Choosing moments to bound the energy of the dication of calicene in the Hubbard model

The neutral parent is C₈H₆, with the SMILES C1=CC(=C2C=C2)C=C1. Its eight carbons, numbered in that order, have one π orbital each, and the nine bonds are 1–2–3–4–5–6, 7–8, 1–8, 3–7 and 4–6. The Hamiltonian is H = −Σ tᵢⱼhᵢⱼ + U Σ nᵢ↑nᵢ↓, where hᵢⱼ = Σσ (c†ᵢσ cⱼσ + h.c.) hops along a bond. The hopping tᵢⱼ is 1.1 on 1–2, 3–4, 5–6 and 7–8, and 0.9 on the other bonds, with U = 1.5.

E₀ is the lowest energy of this finite lattice model with six π electrons. Which of nine families of constraints raise a lower bound on it most cheaply?

Bounds are rounded outwards (lower ones down, upper ones up), and in the table of candidates, shares between 1.5% and 2% are rounded down. Unless stated otherwise, gaps and percentages come from the printed numbers.

The Hückel levels are −2.321, −1.785, −0.738, −0.624, 0.794, 1.100, 1.638 and 1.936, so six free electrons close a shell below a gap of 0.114, at a total of −9.69. With the interaction, the best determinant found, with Sᶻ = 1, gives E₀ ≤ −8.1296, and a Lanczos vector of spin 1 over 3136 determinants gives E₀ ≤ −8.3106. Their difference, 0.1810, serves as the correlation energy.

A ground state makes the matrix ⟨A†B⟩ positive semidefinite for A, B in any list of operators, and has ⟨A†(Σnᵢ − 6)⟩ = 0, so the least ⟨H⟩ under these conditions is a lower bound. The first list has 1, cᵢσ, nᵢ, nᵢ↑nᵢ↓, cᵢ↑cᵢ↓, the spins Sᵢ and their adjoints. Averaging over spin rotations and the four permutations of the atoms that preserve H leaves 105 unknown moments, and the bound is −9.6727. No state has the optimal moments found. They make atom 2 empty, single and double with probabilities p₀ = 0.000, p₁ = 1.000 and p₂ = 0.000, for which Cauchy–Schwarz limits √(⟨h₁₂⟩² + ⟨h₂₃⟩²) to √(8p₁)(√p₀ + √p₂) = 0.00, yet they have √(1.727² + 0.712²) = 1.87.

At atom 3 the equations of motion are
  [c₃↑, H] = −0.9c₂↑ − 1.1c₄↑ − 0.9c₇↑ + 1.5n₃↓c₃↑,
  [n₃↓c₃↑, H] = 1.5n₃↓c₃↑ − 0.9(n₃↓c₂↑ − S⁻₃c₂↓ + c†₂↓c₃↑c₃↓) − 1.1(n₃↓c₄↑ − S⁻₃c₄↓ + c†₄↓c₃↑c₃↓) − 0.9(n₃↓c₇↑ − S⁻₃c₇↓ + c†₇↓c₃↑c₃↓).
They suggest some of these nine candidates, each taken together with adjoints, spin-rotated images and i ↔ j:
- Hubbard operators: nᵢ↓cᵢ↑ on the 8 atoms
- bond hops: c†ᵢσ cⱼσ′ on the 9 bonds
- spin-dressed electrons: Sᶻᵢcⱼ↑ + S⁻ᵢcⱼ↓ on the 9 bonds
- charge-dressed electrons: nᵢcⱼ↑ on the 9 bonds
- spin-3/2 operators: S⁺ᵢcⱼ↓ on the 9 bonds
- distant spin dressings: Sᶻᵢcₖ↑ + S⁻ᵢcₖ↓ on the 9 pairs i, k two bonds apart
- distant pair dressings: c†ₖ↓cᵢ↑cᵢ↓ on the 9 pairs i, k two bonds apart
- four-site density matrices: ρ ⪰ 0 on the 13 connected sets of four
- stationarity conditions: ⟨[H, A†B]⟩ = 0, true of any eigenstate, for A and B of the form cᵢ↑ or nᵢ↓cᵢ↑

Each round tries every candidate left. The table gives the share of the remaining gap that it closes, and in brackets the moments that it adds. Of those that close at least 2% and a third of the round's largest share, the best per added moment is kept. A row ends when its family is kept, and too large means over 3500 moments. We stop after six rounds. Figures for sets whose bounds aren't printed use unrounded values.

candidate | round 1 | round 2 | round 3 | round 4 | round 5 | round 6
Hubbard operators | 66% (39)
bond hops | 55% (138) | 4% (128) | 6% (110) | 1.9% (89) | 1% (73) | 2% (69)
spin-dressed electrons | 0% (114) | 67% (138)
charge-dressed electrons | 22% (113) | 25% (137) | 15% (205) | 14% (257)
spin-3/2 operators | 0% (88) | 0% (76) | 10% (34) | 3% (17) | <0.1% (17) | 0.1% (17)
distant spin dressings | 0% (114) | 51% (140) | 42% (207)
distant pair dressings | 2% (104) | 14% (138) | 6% (213) | 8% (260) | 22% (329)
four-site density matrices | too large | too large | too large | too large | too large | too large
stationarity conditions | 0% (47) | 0.1% (33) | 1% (33) | 2% (33) | 2% (33) | 5% (23)

round | added | moments | largest block | seconds for the kept set | E₀ ≥ | gap/correlation energy
1 | Hubbard operators | 144 | 10 | 0.03 | −8.7677 | 253%
2 | spin-dressed electrons | 282 | 20 | 0.06 | −8.4612 | 83%
3 | distant spin dressings | 489 | 29 | 0.2 | −8.3986 | 49%
4 | charge-dressed electrons | 746 | 39 | 0.3 | −8.3860 | 42%
5 | distant pair dressings | 1075 | 48 | 0.7 | −8.3695 | 33%
6 | stationarity conditions | 1098 | 48 | 0.8 | −8.3663 | 31%

The spin-dressed electrons work together with the Hubbard operators: they raise the bound by under 0.001 in round 1, but by 0.3065 in round 2. Once the Hubbard operators are in, the gain from bond hops falls from 0.748 to 0.017. Leaving one family out of the final set multiplies its gap by 8.7 (Hubbard operators), 2.6 (spin-dressed electrons), 1.73 (distant spin dressings), 1.42 (charge-dressed electrons), 1.32 (distant pair dressings) and 1.06 (stationarity conditions).

Here are some uncertified moments of the optima found, beside the symmetry-averaged trial state's. Spin correlations are left out where the energy needn't fix them yet.

moment | round 1 | round 2 | round 6 | trial state
⟨n₁⟩ | 0.780 | 0.789 | 0.785 | 0.785
⟨n₂⟩ | 0.800 | 0.797 | 0.775 | 0.755
⟨n₃⟩ | 0.775 | 0.780 | 0.804 | 0.825
⟨n₄⟩ | 0.711 | 0.702 | 0.700 | 0.704
⟨n₅⟩ | 0.677 | 0.673 | 0.688 | 0.695
⟨n₁↑n₁↓⟩ | 0.047 | 0.077 | 0.084 | 0.093
⟨n₂↑n₂↓⟩ | 0.052 | 0.080 | 0.081 | 0.081
⟨n₃↑n₃↓⟩ | 0.042 | 0.077 | 0.093 | 0.107
⟨n₄↑n₄↓⟩ | 0.084 | 0.093 | 0.093 | 0.096
⟨n₅↑n₅↓⟩ | 0.066 | 0.075 | 0.083 | 0.086
⟨h₁₂⟩ | 1.253 | 1.211 | 1.171 | 1.141
⟨h₁₈⟩ | 0.827 | 0.858 | 0.891 | 0.947
⟨h₂₃⟩ | 0.827 | 0.844 | 0.857 | 0.858
⟨h₃₄⟩ | 0.904 | 0.880 | 0.853 | 0.874
⟨h₄₅⟩ | 1.108 | 1.129 | 1.135 | 1.125
⟨S₁·S₂⟩ | – | −0.220 | −0.179 | −0.123
⟨S₁·S₈⟩ | – | −0.143 | −0.120 | −0.078
⟨S₂·S₃⟩ | – | −0.129 | −0.114 | −0.054
⟨S₃·S₄⟩ | – | −0.088 | −0.082 | −0.085

The mean occupations per one-electron orbital, each rounded on its own, are:

level | round 1 | round 2 | round 6 | trial state
−2.321 | 1.978 | 1.978 | 1.976 | 1.978
−1.785 | 1.954 | 1.968 | 1.965 | 1.972
−0.738 | 1.175 | 1.156 | 1.069 | 0.996
−0.624 | 0.858 | 0.842 | 0.932 | 0.998
0.794 | 0.027 | 0.017 | 0.017 | 0.015
1.100 | 0.006 | 0.012 | 0.014 | 0.014
1.638 | 0.0001 | 0.016 | 0.015 | 0.016
1.936 | 0.0005 | 0.010 | 0.012 | 0.011

With the multipliers checked in interval arithmetic, the families kept give −8.3663 ≤ E₀ ≤ −8.3106. For other values of U, here is the bracket with the first list and Hubbard operators, and the share of it that one more family closes. Families that would need 1800 moments or more in the original model are left out.

U | 1 | 2 | 4 | 8 | 16
E₀ ≤ | −8.690 | −7.969 | −6.932 | −5.852 | −5.068
E₀ ≥ | −9.012 | −8.553 | −7.912 | −7.231 | −6.704
bond hops | 3% | 5% | 7% | 8% | 8%
spin-dressed electrons | 67% | 67% | 65% | 64% | 65%
charge-dressed electrons | 24% | 26% | 31% | 37% | 45%
spin-3/2 operators | 0% | 0% | 0% | 0% | 0%
distant spin dressings | 55% | 47% | 35% | 27% | 22%
distant pair dressings | 17% | 11% | 7% | 4% | 3%
stationarity conditions | <0.1% | 0.3% | 1% | 1% | 1%